The best order of 6 unequal parallel dipoles in a linear harmonic trap

6 classical particles move on the x axis: 2 of kind A (moment q = 1, trap energy 0.5x²), 2 of kind B (moment q = 2, trap energy x²) and 2 of kind C (moment q = 3, trap energy 2x²). A pair at distance r adds qq′/r³. Find the order in the ground state, and enclose its energy E₀.

Bounds, including the cost of other orders, are rounded outwards (lower ones down, upper ones up), and the closest rival's energy down and its slack up. Percentages come from the printed bounds.

Clusters first. Write each trap energy as kx²/2. The k total 14, so Lagrange's identity bounds the trap energy below by Σ_pairs kk′r²/28, and each pair can be minimized alone.
pair | number | energy | best r | minimum
AA | 1 | (1/28)r² + 1/r³ | 2.112 | 0.2655
AB | 4 | (1/14)r² + 2/r³ | 2.112 | 0.5309
AC | 4 | (1/7)r² + 3/r³ | 1.994 | 0.9464
BB | 1 | (1/7)r² + 4/r³ | 2.112 | 1.0618
BC | 4 | (2/7)r² + 6/r³ | 1.994 | 1.8928
CC | 1 | (4/7)r² + 9/r³ | 1.882 | 3.3741
So E₀ ≥ 18.18. The sum of a triple's three such pair energies has the minimum (certified as below) ABA 1.629 (×2), ACA 2.434 (×2), ABB 2.679 (×2), ACB 3.891 (×8), ACC 6.210 (×2), BCB 5.832 (×2), BCC 8.947 (×2). Each pair lies in 4 triples, and dividing the total by 4 gives E₀ ≥ 21.64. The 15 clusters of 4, divided by 6, give 25.40. The 6 clusters of 5, divided by 4, give 29.09.

In a fixed order each pair energy is convex in x′ − x, so it lies above its tangent at trial positions, a constant force 3qq′/r⁴. The particles then decouple. With G the net force on one from the others, minimizing kx²/2 − Gx gives E ≥ E_trial − Σ (kx − G)²/(2k) for that whole order. Take ABCCBA at −3.16, −1.96, −0.66, 0.66, 1.96, 3.16. For each later particle, a row gives the distance, the pair energy and the force on that particle.
A₁ | 1.2, 1.1574, 2.894 | 2.5, 0.192, 0.23 | 3.82, 0.0538, 0.042 | 5.12, 0.0149, 0.009 | 6.32, 0.004, 0.002
B₂ | 1.3, 2.731, 6.302 | 2.62, 0.3336, 0.382 | 3.92, 0.0664, 0.051 | 5.12, 0.0149, 0.009
C₃ | 1.32, 3.9131, 8.893 | 2.62, 0.3336, 0.382 | 3.82, 0.0538, 0.042
C₄ | 1.3, 2.731, 6.302 | 2.5, 0.192, 0.23
B₅ | 1.2, 1.1574, 2.894
particle | G | kx | slack
A₁ | −3.177 | −3.16 | 0.0001445
B₂ | −3.85 | −3.92 | 0.001225
C₃ | −2.785 | −2.64 | 0.002628
C₄ | 2.785 | 2.64 | 0.002628
B₅ | 3.85 | 3.92 | 0.001225
A₆ | 3.177 | 3.16 | 0.0001445
The rows' pair energies sum to 1.4221 + 3.1459 + 4.3005 + 2.923 + 1.1574, and the trap adds 19.4112. The minimum for ABCCBA is therefore in [32.3521, 32.3602].

trial for ABCCBA | lower | upper | gap/E₀
equal spacing 1.3 from −3.25, matched to the equilibrium | 31.2 | 32.5 | 4.0%
equilibrium rounded to 0.1 | 31.49 | 32.45 | 3.0%
equilibrium rounded to 0.01 | 32.3521 | 32.3602 | 0.025%
equilibrium rounded to 0.001 | 32.35956 | 32.35985 | 0.00090%
Measured from the final upper bound, the cluster bounds leave 44%, 33%, 22% and 10%.

The closest rival, AACCBB, taken at −3.24, −2.22, −1.05, 0.27, 1.52, 2.76, has the unbalanced forces 0.002, −0.086, 0.003, 0.266, −0.288, 0.124, so it can't go below its energy less its slack, 33.372 − 0.038 = 33.334. Certifying all 48 orders (up to reflection) at their equilibria, in interval arithmetic, took 0.05 s. The table has the lowest 14 and the highest two.
rank | order | spacings | E, at least
1 | ABCCBA | 1.20, 1.30, 1.32, 1.30, 1.20 | 32.35982
2 | AACCBB | 1.02, 1.17, 1.32, 1.24, 1.25 | 33.37
3 | ABCCAB | 1.20, 1.29, 1.32, 1.10, 1.07 | 33.42
4 | AABCCB | 1.00, 1.04, 1.23, 1.33, 1.40 | 33.57
5 | ABBCCA | 1.18, 1.15, 1.21, 1.34, 1.35 | 33.85
6 | ABACCB | 1.18, 0.99, 1.05, 1.32, 1.40 | 34.24
7 | ABCBCA | 1.19, 1.28, 1.19, 1.21, 1.34 | 34.27
8 | BACCAB | 1.06, 1.10, 1.31, 1.10, 1.06 | 34.50
9 | AACBCB | 1.01, 1.16, 1.19, 1.19, 1.39 | 34.60
10 | ABCACB | 1.19, 1.28, 1.02, 1.02, 1.38 | 34.88
11 | ACCBAB | 1.35, 1.34, 1.20, 0.98, 1.04 | 35.07
12 | ACBCAB | 1.34, 1.21, 1.18, 1.09, 1.06 | 35.38
13 | ACACBB | 1.33, 1.03, 1.02, 1.23, 1.24 | 35.53
14 | ACCABB | 1.35, 1.33, 1.02, 0.95, 1.22 | 35.54
47 | CAABBC | 1.01, 0.76, 0.88, 1.04, 1.20 | 44.47
48 | CBAABC | 1.19, 0.88, 0.74, 0.88, 1.19 | 44.99
The first equilibrium's energy is at most 32.35983. So 32.35982 ≤ E₀ ≤ 32.35983, and the ground state is ABCCBA. Any inequivalent order costs at least 1.0 more, about 3.1% of E₀.